Bottom of the lowest band, from local energies, in a tetragonal lattice with space group P4₂/mmc

A particle in the infinite continuum has H = −∇² + V, where

V = −0.3 C₁ − 0.4 C₂
C₁ = cos x + cos y
C₂ = cos x cos z − cos y cos z

The coordinates are the phases bᵢ·r of the cell's reciprocal basis, so ∇² = ∂x² + ∂y² + 0.75∂z², with energies in units of ħ²b₁²/2m. Reciprocal vectors G = (h, j, l) have integer entries, and |G|² = h² + j² + 0.75l². Bound the least energy E₀, which is measured from V's mean.

Bounds are rounded outwards (lower ones down, upper ones up). Percentages come from the printed numbers.

Term by term V ≥ −(0.3×2 + 0.4×2) = −1.4, and subdividing the cell proves V ≥ v = −0.801. To improve on E₀ ≥ −0.801, write H = (∇ + ∇S)†·(∇ + ∇S) + ε, with S real and periodic. Here ε = V + ∇²S − |∇S|² is the local energy of exp(−S). The first term is nonnegative and annihilates exp(−S), so min ε ≤ E₀ ≤ max ε (Barta).

Build S from C₁ and C₂. Each symmetrized wave C below has −∇²C = tC, so its coefficient in ∇Cᵢ·∇Cⱼ is that in CᵢCⱼ times (tᵢ + tⱼ − t)/2.

wave | t | size at most
C₁ | 1 | 2
C₂ | 1.75 | 2
C₃ = cos x cos y | 2 | 1
C₄ = cos 2z | 3 | 1
C₅ = cos 2x + cos 2y | 4 | 2
C₆ = cos 2x cos z − cos 2y cos z | 4.75 | 2
C₇ = cos x cos y cos 2z | 5 | 1
C₈ = cos 2x cos 2z + cos 2y cos 2z | 7 | 2

C₁² = 1 + 2 C₃ + (1/2) C₅, so |∇C₁|² = 1 − (1/2) C₅
C₁C₂ = (1/2) C₆, so ∇C₁·∇C₂ = −(1/2) C₆
C₂² = 1/2 − C₃ + (1/2) C₄ + (1/4) C₅ − C₇ + (1/4) C₈, so |∇C₂|² = 7/8 − (3/4) C₃ + (1/8) C₄ − (1/16) C₅ + (3/4) C₇ − (7/16) C₈

For S = s₁C₁ + s₂C₂, ε has mean −s₁² − 0.875 s₂², and its terms include C₁ times −0.3 − s₁ and C₂ times −0.4 − 1.75 s₂.

The coefficients −0.3 and −8/35 would make ∇²S cancel V. Tuned for a term-by-term estimate, S = −0.3 C₁ − 0.23 C₂ gives
ε = −0.1362875 + 0.0025 C₂ + 0.039675 C₃ − 0.0066125 C₄ + 0.04830625 C₅ + 0.069 C₆ − 0.039675 C₇ + 0.02314375 C₈.
The waves add up to at most 0.3719 in size, so E₀ ≥ −0.509.

Tuned for the true minimum, S = −0.21 C₁ − 0.18 C₂ gives
ε = −0.07245 − 0.09 C₁ − 0.085 C₂ + 0.0243 C₃ − 0.00405 C₄ + 0.024075 C₅ + 0.0378 C₆ − 0.0243 C₇ + 0.014175 C₈.
Subdivision proves −0.208 ≤ ε ≤ 0.19 everywhere.

Since min ε is concave in S, it can be maximized numerically, and then proved by subdivision. The listed waves join S in order of their terms' sizes in the last ε above. The shortfall is measured from the upper end of −0.125526 ≤ E₀ ≤ −0.125525, which Ritz's method and a Schur complement give in 785 fully symmetric functions (the ground state is positive, so it has that symmetry).

waves in S | rounded coefficients of C₁, C₂ | E₀ ≥ | relative shortfall | time
C₁ and C₂ | −0.22, −0.18 | −0.204 | 63% | 0.1 s
+ C₅, C₆ | −0.24, −0.20 | −0.177 | 41% | 0.1 s
+ C₃, C₄, C₇, C₈ | −0.27, −0.22 | −0.138 | 9.9% | 0.4 s
+ 8 more from the previous row's ε | −0.28, −0.22 | −0.1292 | 2.9% | 0.6 s
+ 16 more from the previous row's ε | −0.28, −0.22 | −0.12608 | 0.44% | 1.2 s

The dual of the first row minimizes the energy over densities subject only to the uncertainty relation ⟨−∇²⟩ ≥ (1/4) ⟨C₁⟩²/⟨1 − (1/2) C₅⟩ and those for other mixtures of C₁ and C₂. These means are uncertified:

mean of | relaxed density | ground state
C₁ | 0.68 | 0.52
C₂ | 0.31 | 0.20
−∇² | 0.12 | 0.11

Second-order perturbation theory gives −0.3²×1/1 − 0.4²×(1/2)/1.75 ≈ −0.1357, which is provably too low, by about 8.1% of |E₀|.